Borromean windows of AAABC and its parts, in hollow wells

Particles move in the three-dimensional continuum at zero total momentum, with H = Σkᵢpᵢ² + gΣxᵢⱼ v(rᵢⱼ), p = −i∇ and v(r) = −r² exp(−r). Here k = ħ²/2m is 1/4 for A, 1/3 for B and 1 for C, and x is 0.86 for AA, 1 for AB, 1.8 for AC and 1.1 for BC. Like particles are bosons. For AAA, AAB, AAC, ABC, AAAB, AAAC, AABC and AAABC, numbered as written, bound the critical g above which H has negative spectrum. Which can be bound while none of their parts is?

Bounds are rounded outwards (lower ones down, upper ones up), which can only narrow a proved window. The table's ratios come from the printed bounds, and are also rounded outwards.

Counting nodes at zero energy shows that p² + gv first binds at g₀ ∈ [0.21685, 0.21686]. So a pair binds at g₀(kᵢ + kⱼ)/x, which is in [0.1260, 0.1261] for AA, [0.1264, 0.1266] for AB, [0.1505, 0.1506] for AC and [0.2628, 0.2629] for BC.
If the kinetic energy T is at least Σaᵢⱼpᵢⱼ², with each pᵢⱼ conjugate to rᵢⱼ, then H ≥ 0 for g ≤ g₀ min(a/x). The naive shares (kᵢ + kⱼ)/(number of bodies − 1) drop each pair's overall motion, and Hall and Post's (kᵢ + kⱼ)(mᵢ + mⱼ)/Σm do not. Better still, take a simplex with squared edges Dᵢⱼ, put (Dⱼₗ − Dᵢₗ)/2Dᵢⱼ of each spectator's pₗ into pᵢⱼ, match T whenever pᵢ = −pⱼ and the rest vanish, and tune D until a is nearly proportional to x. Shares and their equations are exact rationals, used unrounded, and decimals of a/x are rounded down. In the other direction, a trial state has negative energy above g = ⟨T⟩/⟨−Σxv⟩.

AAA. For AA, the naive a/x = 0.2906 gives 0.0630, and Hall and Post's 0.3875 gives 0.0840. A Gaussian with ⟨r²⟩ ≈ 56.1 has ⟨T⟩ ≤ 0.04014 and ⟨Σxv⟩ ≤ −0.3283, so its energy is negative from g = 0.1223.

AAB. For AA and AB, the naive a/x = (0.2906, 7/24) gives 0.0630, and Hall and Post's (0.4228, 0.3712) gives 0.0804. Edges D₁₂ = 24 and D₁₃ = 26 give p₁₂ = (p₁ − p₂)/2 and p₁₃ = (p₁ − p₃)/2 + (1/26)p₂. Matching needs
a₁₂ + 0.4260 a₁₃ ≈ 0.5
(1/4) a₁₂ + 1.2899 a₁₃ ≈ 0.5833
so T ≈ 0.335 p₁₂² + 0.3873 (p₁₃² + p₂₃²). Now a/x ≥ (0.3895, 0.3872), and nothing binds up to 0.0839. A Gaussian with ⟨r²⟩ ≈ (53.6, 57.2) has ⟨T⟩ ≤ 0.04452 and ⟨Σxv⟩ ≤ −0.3637, so its energy is negative from g = 0.1225.

AAC. For AA and AC, the naive a/x = (0.2906, 0.3472) gives 0.0630, and Hall and Post's (0.5167, 0.3858) gives 0.0836. Edges D₁₂ = 7 and D₁₃ = 12 give p₁₂ = (p₁ − p₂)/2 and p₁₃ = (p₁ − p₃)/2 + (5/24)p₂. Matching needs
a₁₂ + (49/288) a₁₃ = 1/2
(1/4) a₁₂ + (865/576) a₁₃ = 5/4
so T = (620/1681) p₁₂² + (1296/1681) (p₁₃² + p₂₃²). Now a/x ≥ (0.4288, 0.4283), and nothing binds up to 0.0928. A Gaussian with ⟨r²⟩ ≈ (41.4, 63.1) has ⟨T⟩ ≤ 0.07520 and ⟨Σxv⟩ ≤ −0.5522, so its energy is negative from g = 0.1362.

ABC. For AB, AC and BC, the naive a/x = (7/24, 0.3472, 20/33) gives 0.0632, and Hall and Post's (0.5104, 0.4340, 20/33) gives 0.0941. Edges D₁₂ = 35, D₁₃ = 66 and D₂₃ = 75 give p₁₂ = (p₁ − p₂)/2 + (9/70)p₃, p₁₃ = (p₁ − p₃)/2 + (10/33)p₂ and p₂₃ = (p₂ − p₃)/2 + (31/150)p₁. Matching needs
a₁₂ + 0.0388 a₁₃ + 0.0860 a₂₃ ≈ 0.5833
0.1380 a₁₂ + a₁₃ + 0.4994 a₂₃ ≈ 1.25
0.3951 a₁₂ + 0.6449 a₁₃ + a₂₃ ≈ 1.333
so T ≈ 0.5007 p₁₂² + 0.9055 p₁₃² + 0.5516 p₂₃². Now a/x ≥ (0.5007, 0.5030, 0.5014), and nothing binds up to 0.1085. A Gaussian with ⟨r²⟩ ≈ (42.0, 62.9, 74.7) has ⟨T⟩ ≤ 0.07613 and ⟨Σxv⟩ ≤ −0.4750, so its energy is negative from g = 0.1603.

AAAB. For AA and AB, the naive a/x = (0.1937, 7/36) gives 0.0420, and Hall and Post's (0.3100, 0.2722) gives 0.0590. Edges D₁₂ = 25 and D₁₄ = 27 give p₁₂ = (p₁ − p₂)/2 and p₁₄ = (p₁ − p₄)/2 + (1/27)(p₂ + p₃). Matching needs
(3/2) a₁₂ + 0.4287 a₁₄ ≈ 0.5
(1/2) a₁₂ + 1.5768 a₁₄ ≈ 0.5833
so T ≈ 0.2503 (p₁₂² + p₁₃² + p₂₃²) + 0.2906 (p₁₄² + p₂₄² + p₃₄²). Now a/x ≥ (0.2910, 0.2905), and nothing binds up to 0.0629. A Gaussian with ⟨r²⟩ ≈ (54.2, 57.8) has ⟨T⟩ ≤ 0.06509 and ⟨Σxv⟩ ≤ −0.7095, so its energy is negative from g = 0.0918.

AAAC. For AA and AC, the naive a/x = (0.1937, 0.2314) gives 0.0420, and Hall and Post's (0.3577, 0.2670) gives 0.0578. Edges D₁₂ = 13 and D₁₄ = 22 give p₁₂ = (p₁ − p₂)/2 and p₁₄ = (p₁ − p₄)/2 + (9/44)(p₂ + p₃). Matching needs
(3/2) a₁₂ + 0.1746 a₁₄ ≈ 0.5
(1/2) a₁₂ + 1.9928 a₁₄ ≈ 1.25
so T ≈ 0.2682 (p₁₂² + p₁₃² + p₂₃²) + 0.5600 (p₁₄² + p₂₄² + p₃₄²). Now a/x ≥ (0.3118, 0.3111), and nothing binds up to 0.0674. A Gaussian with ⟨r²⟩ ≈ (44.4, 67.1) has ⟨T⟩ ≤ 0.09722 and ⟨Σxv⟩ ≤ −0.9812, so its energy is negative from g = 0.0991.

AABC. For AA, AB, AC and BC, the naive a/x = (0.1937, 7/36, 0.2314, 0.4040) gives 0.0420, and Hall and Post's (0.3875, 0.3402, 0.2893, 0.4040) gives 0.0627. Edges D₁₂ = 44, D₁₃ = 50, D₁₄ = 87 and D₃₄ = 97 give p₁₂ = (p₁ − p₂)/2, p₁₃ = (p₁ − p₃)/2 + (3/50)p₂ + (1/10)p₄, p₁₄ = (p₁ − p₄)/2 + (43/174)p₂ + (47/174)p₃ and p₃₄ = (p₃ − p₄)/2 + (37/194)(p₁ + p₂). Matching needs
a₁₂ + 0.3872 a₁₃ + 0.1279 a₁₄ ≈ 0.5
(1/4) a₁₂ + 1.3136 a₁₃ + 0.0534 a₁₄ + 0.0957 a₃₄ ≈ 0.5833
(1/4) a₁₂ + 0.1616 a₁₃ + 1.5582 a₁₄ + 0.4771 a₃₄ ≈ 1.25
(18/25) a₁₃ + 1.1862 a₁₄ + a₃₄ ≈ 1.333
so T ≈ 0.2920 p₁₂² + 0.3368 (p₁₃² + p₂₃²) + 0.6068 (p₁₄² + p₂₄²) + 0.3710 p₃₄². Now a/x ≥ (0.3395, 0.3368, 0.3371, 0.3372), and nothing binds up to 0.0730. A Gaussian with ⟨r²⟩ ≈ (41.3, 46.8, 68.8, 78.5) has ⟨T⟩ ≤ 0.09892 and ⟨Σxv⟩ ≤ −0.9185, so its energy is negative from g = 0.1077.

AAABC. For AA, AB, AC and BC, the naive a/x = (0.1453, 7/48, 0.1736, 10/33) gives 0.0315, and Hall and Post's (0.2906, 0.2552, 0.2170, 10/33) gives 0.0470. Edges D₁₂ = 43, D₁₄ = 48, D₁₅ = 81 and D₄₅ = 89 give p₁₂ = (p₁ − p₂)/2, p₁₄ = (p₁ − p₄)/2 + (5/96)(p₂ + p₃) + (1/12)p₅, p₁₅ = (p₁ − p₅)/2 + (19/81)(p₂ + p₃) + (41/162)p₄ and p₄₅ = (p₄ − p₅)/2 + (33/178)(p₁ + p₂ + p₃). Matching needs
(3/2) a₁₂ + 0.4013 a₁₄ + 0.1409 a₁₅ ≈ 0.5
(1/2) a₁₂ + 1.6096 a₁₄ + 0.0617 a₁₅ + 0.0990 a₄₅ ≈ 0.5833
(1/2) a₁₂ + 0.1756 a₁₄ + 2.0792 a₁₅ + 0.4698 a₄₅ ≈ 1.25
(49/48) a₁₄ + 1.7014 a₁₅ + a₄₅ ≈ 1.333
so T ≈ 0.2207 (p₁₂² + p₁₃² + p₂₃²) + 0.2588 (p₁₄² + p₂₄² + p₃₄²) + 0.4625 (p₁₅² + p₂₅² + p₃₅²) + 0.2822 p₄₅². Now a/x ≥ (0.2565, 0.2587, 0.2569, 0.2565), and nothing binds up to 0.0556. A Gaussian with ⟨r²⟩ ≈ (44.3, 49.4, 71.8, 80.3) has ⟨T⟩ ≤ 0.1207 and ⟨Σxv⟩ ≤ −1.470, so its energy is negative from g = 0.0822.

Sums of correlated Gaussians (their number and time in brackets) give upper bounds. A cluster also has negative spectrum once any part of it does, which gives the better upper bound 0.1266 for ABC (from AB). The last column is the critical g relative to the g at which one of the cluster's pairs first binds, so it is at most 1.
cluster | critical g ≥ | ≤, small basis | ≤, large basis | ratio
AAA | 0.0840 | 0.1003 (8, 0.2 s) | 0.1002 (32, 3.9 s) | [0.666, 0.796]
AAB | 0.0839 | 0.1008 (8, 0.2 s) | 0.1003 (32, 1.3 s) | [0.665, 0.797]
AAC | 0.0928 | 0.1114 (8, 0.2 s) | 0.1107 (32, 1.7 s) | [0.735, 0.879]
ABC | 0.1085 | 0.1290 (8, 0.1 s) | 0.1269 (32, 0.7 s) | [0.857, 1.000]
AAAB | 0.0629 | 0.0802 (6, 0.4 s) | 0.0797 (28, 6.7 s) | [0.498, 0.633]
AAAC | 0.0674 | 0.0858 (6, 0.3 s) | 0.0853 (28, 6.4 s) | [0.534, 0.677]
AABC | 0.0730 | 0.0927 (10, 0.4 s) | 0.0919 (48, 7.9 s) | [0.578, 0.730]
AAABC | 0.0556 | 0.0732 (6, 0.4 s) | 0.0725 (28, 12 s) | [0.440, 0.576]
AAA is bound with no bound part for 0.1002 < g ≤ 0.1260. AAB is bound with no bound part for 0.1003 < g ≤ 0.1260. AAC is bound with no bound part for 0.1107 < g ≤ 0.1260. For ABC no window below the pair's 0.1264 is proved. AAAB is bound with no bound part for 0.0797 < g ≤ 0.0839. AAAC has negative spectrum before any pair does, but AAA is only excluded up to 0.0840, so which of them binds first is undecided. AABC has negative spectrum before any pair does, but AAB is only excluded up to 0.0839, so which of them binds first is undecided. AAABC has negative spectrum before any pair does, but AAAB is only excluded up to 0.0629, so which of them binds first is undecided.